Charge transfer with three strictly correlated electrons on 7 sites of a square lattice

A finite lattice model has three electrons, at most one per site. The sites are A (0,0), B (1,0), C (1,1), D (4,0), E (4,1), F (4,2), G (5,2):

  A B     D
    C     E
          F G

The screened pair energy 120 exp(−r/5)/r is rounded to w = 98, 64, 40, 34, 22, 20, 16, 13, 13, 11, 8 at squared distances r² = 1, 2, 4, 5, 9, 10, 13, 16, 17, 20, 29. For 0 ≤ x ≤ 0.9 the mean occupations are ρ = A 1 − x, B 0.7, C 0.6, D 0.2, E 0.1 + x, F 0.2, G 0.2. A plan is a mixture of configurations (lists of occupied sites) with these means, and V(x) is the least mean repulsion of any plan.

The pair energies are
   B  C  D  E  F  G
A 98 64 13 13 11  8
B    98 22 20 16 11
C       20 22 20 13
D          98 40 34
E             98 64
F                98

Lower bounds. For a potential u on the sites, let c be the least of repulsion minus summed u over the 35 configurations. Averaging over a plan gives V(x) ≥ c + Σ u_i ρ_i(x), a line of slope u_E − u_A. Each u below is optimal at the stated x, and a configuration that attains c is in brackets.
1. At x = 0, u = (138, 175, 143, 12, 14, 8, 0) has c = 260 − 456 = −196 (ABC) and Σuρ = 351.7 − 124x, so V ≥ 155.7 − 124x.
2. At x = 0.9, u = (4, 45, 45, 45, 101, 39, 0) has c = 99 − 150 = −51 (ACE) and Σuρ = 89.4 + 97x, so V ≥ 38.4 + 97x.
3. Lines 1 and 2 cross at x ≈ 0.53, where u = (46, 87, 55, 0, 28, 21, 10) has c = 131 − 161 = −30 (ABE) and Σuρ = 148.9 − 18x, so V ≥ 118.9 − 18x.
4. Lines 1 and 3 cross at x ≈ 0.35, where u = (63, 104, 72, 16, 18, 12, 0) has c = 131 − 185 = −54 (ABE) and Σuρ = 186.4 − 45x, so V ≥ 132.4 − 45x.
5. Lines 1 and 4 cross at x ≈ 0.29, where u = (138, 179, 147, 16, 18, 12, 0) has c = 260 − 464 = −204 (ABC) and Σuρ = 358.9 − 120x, so V ≥ 154.9 − 120x.

Upper bounds. At both ends, and wherever the highest line changes, a plan attains it:
x = 0: 0.3 ABC + 0.2 ABF + 0.2 ACD + 0.1 ABE + 0.1 ABG + 0.1 ACG costs 0.3·260 + 0.2·125 + 0.2·97 + 0.1·131 + 0.1·117 + 0.1·85 = 155.7.
Lines 1 and 5, x = 0.8/4 = 0.2: 0.2 ABE + 0.2 ABF + 0.2 ACD + 0.2 BCG + 0.1 ABC + 0.1 ACE costs 0.2·131 + 0.2·125 + 0.2·97 + 0.2·122 + 0.1·260 + 0.1·99 = 130.9.
Lines 5 and 4, x = 22.5/75 = 0.3: 0.3 ABE + 0.2 ACD + 0.2 BCG + 0.1 ABF + 0.1 ACE + 0.1 BCF costs 0.3·131 + 0.2·97 + 0.2·122 + 0.1·125 + 0.1·99 + 0.1·134 = 118.9.
Lines 4 and 3, x = 13.5/27 = 0.5: 0.3 ACE + 0.2 ABE + 0.2 BCG + 0.2 BDF + 0.1 BCE costs 0.3·99 + 0.2·131 + 0.2·122 + 0.2·78 + 0.1·140 = 109.9.
Lines 3 and 2, x = 80.5/115 = 0.7: 0.3 ACE + 0.3 BCE + 0.2 BDF + 0.2 BEG costs 0.3·99 + 0.3·140 + 0.2·78 + 0.2·95 = 106.3.
x = 0.9: 0.3 BCE + 0.2 BEF + 0.2 BEG + 0.2 CDE + 0.1 ACE costs 0.3·140 + 0.2·134 + 0.2·95 + 0.2·140 + 0.1·99 = 125.7.
Mixing neighbouring plans attains it in between, so V is exact throughout. Its greatest sag below its end-to-end chord is 29.13, and relative to that the largest gap was 67% with 2 lines, 14% with 3 and 1.3% with 4.

At a kink two potentials are optimal, so their difference stops a combination of counts n from fluctuating:
x | slope | in every optimal plan
0.2 | −124 → −120 | n(AG) = 1
0.3 | −120 → −45 | n(ABC) = 2
0.5 | −45 → −18 | 27n(EG) + 26n(F) + n(D) = 27, and also n(DEG) = 1
0.7 | −18 → 97 | 115n(E) + 87n(D) + 60n(F) + 32n(CG) = 147, and also n(AB) = 1
For any bias b between −18 and 97, V(x) − bx is least at x = 0.7.